A quadrilateral in the magnetic field B = 0.8

The vertices are (0, 0), (4, 0), (7, 3) and (0, 6). Bound the lowest eigenvalue λ₁ of the continuum (−i∇ − A)², with curl A = B and hard walls.

Bounds, including that on |A|, are rounded outwards (lower ones down, upper ones up). Percentages come from the printed bounds.

The flux is 0.8×27/2π = 3.44 quanta. Take A = B(−0.6y + 1.8, 0.4x − 0.8).

corner | A/B | squared
(0, 0) | (1.8, −0.8) | 3.88
(4, 0) | (1.8, 0.8) | 3.88
(7, 3) | (0, 2) | 4
(0, 6) | (−1.8, −0.8) | 3.88

So |A| ≤ 2B, and by the triangle inequality no √λₙ moves faster than 2 per unit of B. If the bound so carried for level n exceeds Ritz value n − 1, Lehmann–Goerisch restores tight lower bounds below n. Each step thus spends at least one level. At B = 0, where Lehmann–Goerisch starts the chain from Liu's bound on a higher level, 0.77911 ≤ λ₁ ≤ 0.77912. Each row carries one bound to the next field, checks it against the Ritz value below it, and encloses λ₁ there.

at the old B | new B | carried bound | Ritz | λ₁
λ₂₆ ≥ 14.65 | 0.005 | (√14.65 − 0.01)² ≥ 14.57 | λ₂₅ ≤ 13.89 | 0.7791 to 0.7792
λ₂₄ ≥ 13.60 | 0.01 | (√13.60 − 0.01)² ≥ 13.52 | λ₂₃ ≤ 13.41 | 0.7791 to 0.7792
λ₂₂ ≥ 12.91 | 0.02 | (√12.91 − 0.02)² ≥ 12.76 | λ₂₁ ≤ 12.36 | 0.7792 to 0.7793
λ₂₀ ≥ 12.06 | 0.095 | (√12.06 − 0.15)² ≥ 11.04 | λ₁₉ ≤ 10.88 | 0.7827 to 0.7828
λ₁₉ ≥ 10.78 | 0.125 | (√10.78 − 0.06)² ≥ 10.38 | λ₁₈ ≤ 10.26 | 0.7854 to 0.7855
λ₁₈ ≥ 10.19 | 0.13 | (√10.19 − 0.01)² ≥ 10.12 | λ₁₇ ≤ 10.02 | 0.7859 to 0.7860
λ₁₇ ≥ 9.960 | 0.14 | (√9.960 − 0.02)² ≥ 9.834 | λ₁₆ ≤ 9.788 | 0.7870 to 0.7871
λ₁₆ ≥ 9.702 | 0.155 | (√9.702 − 0.03)² ≥ 9.516 | λ₁₅ ≤ 9.409 | 0.7888 to 0.7889
λ₁₅ ≥ 9.360 | 0.21 | (√9.360 − 0.11)² ≥ 8.699 | λ₁₄ ≤ 8.644 | 0.7968 to 0.7969
λ₁₄ ≥ 8.575 | 0.27 | (√8.575 − 0.12)² ≥ 7.886 | λ₁₃ ≤ 7.812 | 0.8084 to 0.8085
λ₁₃ ≥ 7.788 | 0.33 | (√7.788 − 0.12)² ≥ 7.132 | λ₁₂ ≤ 7.091 | 0.8227 to 0.8228
λ₁₂ ≥ 7.059 | 0.34 | (√7.059 − 0.02)² ≥ 6.953 | λ₁₁ ≤ 6.872 | 0.8254 to 0.8255
λ₁₁ ≥ 6.854 | 0.35 | (√6.854 − 0.02)² ≥ 6.749 | λ₁₀ ≤ 6.694 | 0.8281 to 0.8282
λ₁₀ ≥ 6.662 | 0.435 | (√6.662 − 0.17)² ≥ 5.813 | λ₉ ≤ 5.775 | 0.8544 to 0.8545
λ₉ ≥ 5.759 | 0.505 | (√5.759 − 0.14)² ≥ 5.106 | λ₈ ≤ 5.078 | 0.8801 to 0.8802
λ₈ ≥ 5.065 | 0.555 | (√5.065 − 0.1)² ≥ 4.624 | λ₇ ≤ 4.571 | 0.9006 to 0.9007
λ₇ ≥ 4.565 | 0.585 | (√4.565 − 0.06)² ≥ 4.312 | λ₆ ≤ 4.268 | 0.9138 to 0.9139
λ₆ ≥ 4.259 | 0.705 | (√4.259 − 0.24)² ≥ 3.326 | λ₅ ≤ 3.278 | 0.9724 to 0.9725
λ₅ ≥ 3.275 | 0.735 | (√3.275 − 0.06)² ≥ 3.061 | λ₄ ≤ 3.032 | 0.9885 to 0.9886
λ₄ ≥ 3.026 | 0.8 | (√3.026 − 0.13)² ≥ 2.590 | λ₃ ≤ 2.226 | 1.02541 to 1.02543

After 20 steps with 651 quintic functions (7.9 s), 1.02541 ≤ λ₁ ≤ 1.02543, a width of 0.0081% of the magnetic shift, which is about 1.02543 − 0.77911 = 0.24632. Also 1.521 ≤ λ₂ ≤ 1.522 and 2.225 ≤ λ₃ ≤ 2.226. The Landau bound λ₁ ≥ B reaches 78% of λ₁, and the diamagnetic bound, which is the field-free 0.77911, reaches 76%. Uncertified, the field-free state has the position covariance C ≈ [0.993, −0.073; −0.073, 0.749], so its shift B² det C/tr C ≈ 0.271 in the best linear gauge is 1.10 times the true one.